Exactly solvable pieces for the spin-1/2 Heisenberg model on the triangle-decorated simple cubic lattice, J = (1, 1)

Spins 1/2 sit on the infinite simple cubic lattice with an extra site joined to both ends of every bond. Its 3D cell has four sites (A, B1 to B3), and A(1,0,0) is A shifted by (1,0,0) cells. Each cell's nine bonds form two symmetry classes:
class 1, J₁ = 1: A–A(1,0,0), A–A(0,1,0), A–A(0,0,1) (original bonds, making a connected net)
class 2, J₂ = 1: A–B1, A–B1(0,1,0), A–B2, A–B2(0,0,1), A–B3, A–B3(−1,0,0) (making a connected net)
H = Σ J Sᵢ·Sⱼ counts each bond once, with ħ = 1. Bound the ground-state energy per site, e.

Decimal bounds are rounded outwards (lower ones down, upper ones up). Gaps and percentages come from the printed numbers.

Let cₖ be the mean of ⟨S·S⟩ over class k. The classes have 3/4 and 3/2 bonds per site, so e = (3/4)c₁ + (3/2)c₂. An operator inequality on a small piece, averaged over its symmetry copies, constrains c₁ and c₂ in any state. Minimizing e under such constraints gives a lower bound. A piece's sites are numbered as listed, and a sum of spins shares its letter with its quantum number.

Single bonds allow −3/4 ≤ c₁, c₂ ≤ 1/4, so e ≥ −27/16, with the optimum c = (−3/4, −3/4).

Stars.
(a) On the six-arm star {A, B1, B2, B3, B1(0,1,0), B2(0,0,1), B3(−1,0,0)}, K = S₂+…+S₇ and T = S₁+K give S₁·K = (1/2)T(T+1) − (1/2)K(K+1) − 3/8, with minimum −2 at (K, T) = (3, 5/2) (next −3/2 at (2, 3/2), then −1 at (1, 1/2)). Its six bonds of class 2 give 6c₂ ≥ −2, which the last optimum's −9/2 violates.
(b) On the twelve-arm star {A, B1, B2, B3, A(1,0,0), A(−1,0,0), A(0,1,0), A(0,−1,0), A(0,0,1), A(0,0,−1), B1(0,1,0), B2(0,0,1), B3(−1,0,0)}, K = S₂+…+S₁₃ and T = S₁+K give S₁·K = (1/2)T(T+1) − (1/2)K(K+1) − 3/8, with minimum −7/2 at (K, T) = (6, 11/2) (next −3 at (5, 9/2), then −5/2 at (4, 7/2)). Its six class-1 and six class-2 bonds give 6c₁ + 6c₂ ≥ −7/2, which the last optimum's −9 violates.
By (a) and (b), e = (1/8)(6c₂) + (1/8)(6c₁ + 6c₂) ≥ −1/4 − 7/16 = −11/16, now at c = (−1/4, −1/3).

Simplices.
(c) On the triangle {A, B1, A(0,−1,0)}, T = S₁+S₂+S₃ gives S₁·S₂ + S₁·S₃ + S₂·S₃ = (1/2)T(T+1) − 9/8, with minimum −3/4 at T = 1/2 (next 3/4 at 3/2). Its bonds 1–3 (class 1) and 1–2, 2–3 (class 2) give c₁ + 2c₂ ≥ −3/4, which the last optimum's −11/12 violates.
By (c), e = (3/4)(c₁ + 2c₂) ≥ −9/16, now at c = (−1/3, −5/24).

Complete multipartite pieces.
(d) On the square {A, A(1,1,0), A(1,0,0), A(0,1,0)} (opposite corners first), K = S₁+S₂, L = S₃+S₄ and T = K+L give K·L = (1/2)T(T+1) − (1/2)L(L+1) − (1/2)K(K+1), with minimum −2 at (K, L, T) = (1, 1, 0) (next −1 at (1, 1, 1)). Its four bonds of class 1 give 4c₁ ≥ −2, which the last optimum's −4/3 satisfies.
They gain nothing, as c = (−1/3, −5/24) still satisfies the one inequality kept for these pieces.

Pieces with weighted inner bonds gain nothing, as c = (−1/4, −1/4) has the same energy and satisfies the earlier ones and all 14 inequalities kept for these pieces, which aren't listed here.

Trial states give upper bounds.
Point the spins in a plane, with A at 0°, B1 at 120°, B2 at 120°, B3 at 120°, and turn them by 240°, 120° and 120° per cell along the three axes. Then c₁ = (1/4)cos 120° and c₂ = (1/4)cos 120°, so e ≤ −9/32 = −0.28125.
Put B1, B2 and B3 down and A up in every cell. Then 0 of 3 and 6 of 6 bonds are antiparallel, so c = (1/4, −1/4) and e ≤ −3/16 = −0.1875.
On each antiparallel bond, with i up and j down, now apply exp(−2iθ SˣᵢSʸⱼ), and write s = sin θ, u = cos θ. These gates commute, and a partner of spin S shortens a site's mean spin by u^(2S). Summing 2S over a site's partners gives m = 6 (A) and 2 (B1, B2, B3). With g = uᵐ⁻¹, a gated bond's ⟨S·S⟩ is multiplied by gᵢgⱼ + s(gᵢ + gⱼ), and any other's by u^(2S) for each partner that its ends don't share:
  c₁ = (1/4)u¹⁰
  c₂ = −(1/4)u⁶ − (1/4)su − (1/4)su⁵
At s = 0.41, c ≈ (0.0996, −0.3021) and e ≤ −0.3784.
Or isolate the three-arm star {A, B1, B2, B3}, repeated in every cell. Rotation-averaged ground states make all other bonds vanish. On {A, B1, B2, B3}, K = S₂+S₃+S₄ and T = S₁+K give S₁·K = (1/2)T(T+1) − (1/2)K(K+1) − 3/8, with minimum −5/4 at (K, T) = (3/2, 1). So e ≤ (−5/4)/4 = −5/16 = −0.3125.

Each row keeps the pieces above it, except in the last column. Gaps run from the exact fractions above to the −0.3784 of the gated state, relative to its magnitude.
pieces added | inequalities kept for these pieces (the strongest for each left side) | e ≥ | gap | e ≥ from these and single bonds
single bonds | 4 | −1.6875 | 346% | −1.6875
stars | 7 | −0.6875 | 82% | −0.6875
simplices | 1 | −0.5625 | 49% | −0.5625
complete multipartite pieces | 1 | −0.5625 | 49% | −1.5000
pieces with weighted inner bonds | 14 | −0.5625 | 49% | −0.5625
The last column also rests on:
  2c₁ + 4c₂ ≥ −3/2, from weights 1 (1–2, 1–3, 1–4, 1–5, 2–3, 4–5) on the bow tie {A, B1, A(0,−1,0), B2, A(0,0,−1)}
  for complete multipartite pieces, e = (3/2)c₂ + (3/16)(4c₁) ≥ −9/8 − 3/8 = −3/2
  for pieces with weighted inner bonds, e = (3/8)(2c₁ + 4c₂) ≥ −9/16
Of the inequalities kept in all rows together, 18 aren't printed above, as no bound in the table needs them.

So −0.5625 ≤ e ≤ −0.3784. With e ≤ −0.3784, single bonds and the lettered inequalities force −0.500 ≤ c₁ ≤ 0.163; −0.334 ≤ c₂ ≤ −0.002.

Varying J₂ alone also uses:
  6c₁ ≥ −2, from equal weights on the six-arm star {A, A(1,0,0), A(−1,0,0), A(0,1,0), A(0,−1,0), A(0,0,1), A(0,0,−1)}
  4c₁ + 6c₂ ≥ −5/2, from weights 2 (1–2, 1–3, 1–4, 1–5) and 1 (2–3, 4–5) on the bow tie {A, B1, A(0,−1,0), B2, A(0,0,−1)}
The bound is then a broken line:
J₂ | optimal c | e ≥
0 to 3/4 | (−1/3, −7/36) | −1/4 − (7/24)J₂
3/4 to 1 | (−1/4, −1/4) | −3/16 − (3/8)J₂
1 to 2 | (−1/12, −1/3) | −1/16 − (1/2)J₂